¹³⁶Sn in the f7/2–p3/2–p1/2–h9/2–f5/2 shell model with pairing and quadrupole forces

¹³⁶Sn is modelled as four neutrons outside an inert ¹³²Sn core, in the finite basis of the orbits 1f7/2, 2p3/2, 2p1/2, 0h9/2 and 1f5/2 at ε = 0, 0.9, 1.4, 1.6 and 2 MeV. They interact only through pairing of time-reversed states, with G = 0.15 MeV (so that a J = 0 pair in one orbit gains (j + ½)G), and the force −0.01 MeV·(r₁r₂/b²)² P₂(cos θ₁₂) between distinct nucleons, for oscillator orbitals of length b. Bound the ground-state energy E, the lowest of 2,529 levels.

Bounds are rounded outwards (lower ones down, upper ones up). Gaps come from the printed numbers, and each set of other percentages is rounded to sum to 100%, counting any unlisted rest.

Some diagonal elements of the interaction V, in MeV:
f7/2–f7/2, J = 0, 2, 4, 6: −0.70, −0.05, 0.03, 0.03
f7/2–p3/2, J = 2…5: −0.06, 0.03, 0.01, 0.06
f7/2–p1/2, J = 3, 4: 0, 0
p3/2–p3/2, J = 0, 2: −0.38, 0.05
p3/2–p1/2, J = 1, 2: 0.08, 0.02
p1/2–p1/2, J = 0: −0.15
Between J = 0 pairs in f7/2, p3/2, p1/2, h9/2, f5/2, V ≈ [−0.70, −0.56, −0.30, −0.68, −0.53; −0.56, −0.38, −0.33, −0.47, −0.39; −0.30, −0.33, −0.15, −0.34, −0.38; −0.68, −0.47, −0.34, −0.85, −0.66; −0.53, −0.39, −0.38, −0.66, −0.55].

Average over all determinants of (f7/2)⁴. Pair counts times means of the unrounded V are 6·(−0.007) for f7/2–f7/2. With Σε = 0, this centroid gives E ≤ −0.04.

H is the sum over 6 pairs of V + (ε₁ + ε₂)/3, whose lowest eigenvalues are at least −1.853 (J = 0), −0.070 (J = 2), −0.003 (J = 4) and 0.030 (J = 6). So E ≥ 6·(−1.853) ≥ −11.12. By Yang's bound one pair state holds at most 4·28/(2·30) = 28/15 pairs, so filling the multiplets gives E ≥ (28/15)·(−1.853) + (62/15)·(−0.070) ≥ −3.75.

Minimizing ⟨H⟩ over two-body density matrices that obey necessary conditions gives a lower bound. Coupled to good angular momentum, the matrix has 241 entries. D, Q and G require ⟨O†O⟩ ≥ 0 for O = aa, a†a† and a†a, and T1 and T2 require ⟨O†O + OO†⟩ ≥ 0 for a†a†a† and a†a†a, in blocks labelled by the rank of O. Where a row's optimum clearly violates a block not yet imposed, one is named.
conditions | blocks, largest size | E ≥ | gap | violated eigenvalue | time
D | 9, 11 | −11.118 | 485% | G(1): −0.46 | 40 ms
DQ | 18, 11 | −11.118 | 485% | G(1): −0.46 | 90 ms
DG | 19, 20 | −2.006 | 3.7% | T2(11/2): −0.022 | 0.2 s
DQG | 28, 20 | −2.006 | 3.7% | T2(11/2): −0.022 | 0.3 s
+T1 | 40, 65 | −2.006 | 3.7% | T2(11/2): −0.022 | 3 s
+T2 | 53, 204 | −1.947 | 0.63% | – | 68 s
From above, Hartree–Fock (0.1 s) gives −0.330, seniority 0 (14 states, 20 ms) gives −1.911 and diagonalization (2,529 states, 50 ms) gives −1.935. So −1.947 ≤ E ≤ −1.935 MeV, with the lower bound from the +T2 row, whose own certificate isn't printed. Gaps to that upper bound are shares of 1.895 MeV, the trial state's gain below the centroid.

In the trial state, the DQG certificate's squares make up its gap of 0.071 MeV (D 70%, G 30%). Of its 10 G blocks, these matter most. Listed, from unrounded values, are the lowest eigenvalue at the DQ optimum, the MeV lost if the block is dropped, its squares' value in the trial state, and the main transitions in its leading square.
block | eigenvalue | loss | value | transitions
(5) | −0.46 | 0.16 | 0.003 | 30% f5/2→f5/2, 21% h9/2→f7/2, 14% f7/2→f7/2
(3) | −0.46 | 0.15 | 0.01 | 15% f5/2→p1/2, 13% f5/2→p3/2, 12% h9/2→p3/2
(1) | −0.46 | 0.029 | 0.001 | 51% h9/2→h9/2, 28% f7/2→f7/2, 14% f5/2→f5/2
(2) | −0.37 | 0.0090 | 0.01 | 30% p3/2→f7/2, 26% f5/2→f7/2, 14% p1/2→p3/2
(4) | −0.37 | 0.0083 | 0.004 | 34% p1/2→f7/2, 20% f5/2→f7/2, 19% f5/2→p3/2

The orbits' occupations (uncertified), and the number of pairs in the fullest J = 0 state, with I the total spin:
optimum | f7/2 | p3/2 | p1/2 | h9/2 | f5/2 | pairs | ⟨I²⟩
DQ | 1.84 | 0.61 | 0.22 | 0.85 | 0.48 | 6.00 | −113.3
DQG | 3.14 | 0.37 | 0.08 | 0.28 | 0.13 | 1.67 | 0.0
+T1 | 3.14 | 0.37 | 0.08 | 0.28 | 0.13 | 1.67 | 0.0
+T2 | 3.16 | 0.34 | 0.08 | 0.28 | 0.13 | 1.66 | 0.02
Hartree–Fock | 3.96 | 0.04 | <0.001 | <0.001 | 0.002 | 0.49 | 12.0
seniority 0 | 3.18 | 0.33 | 0.08 | 0.28 | 0.13 | 1.67 | 0
diagonalization | 3.17 | 0.34 | 0.08 | 0.28 | 0.13 | 1.66 | 0

With ⟨H⟩ ≤ −1.93 added, the last rung proves that the lowest state has, on average, 2.96 to 3.35 nucleons in f7/2, 0.22 to 0.48 in p3/2, 0.03 to 0.15 in p1/2, 0.18 to 0.40 in h9/2 and 0.07 to 0.21 in f5/2. So f7/2 holds at least 0.65 fewer than the 4 of simple filling.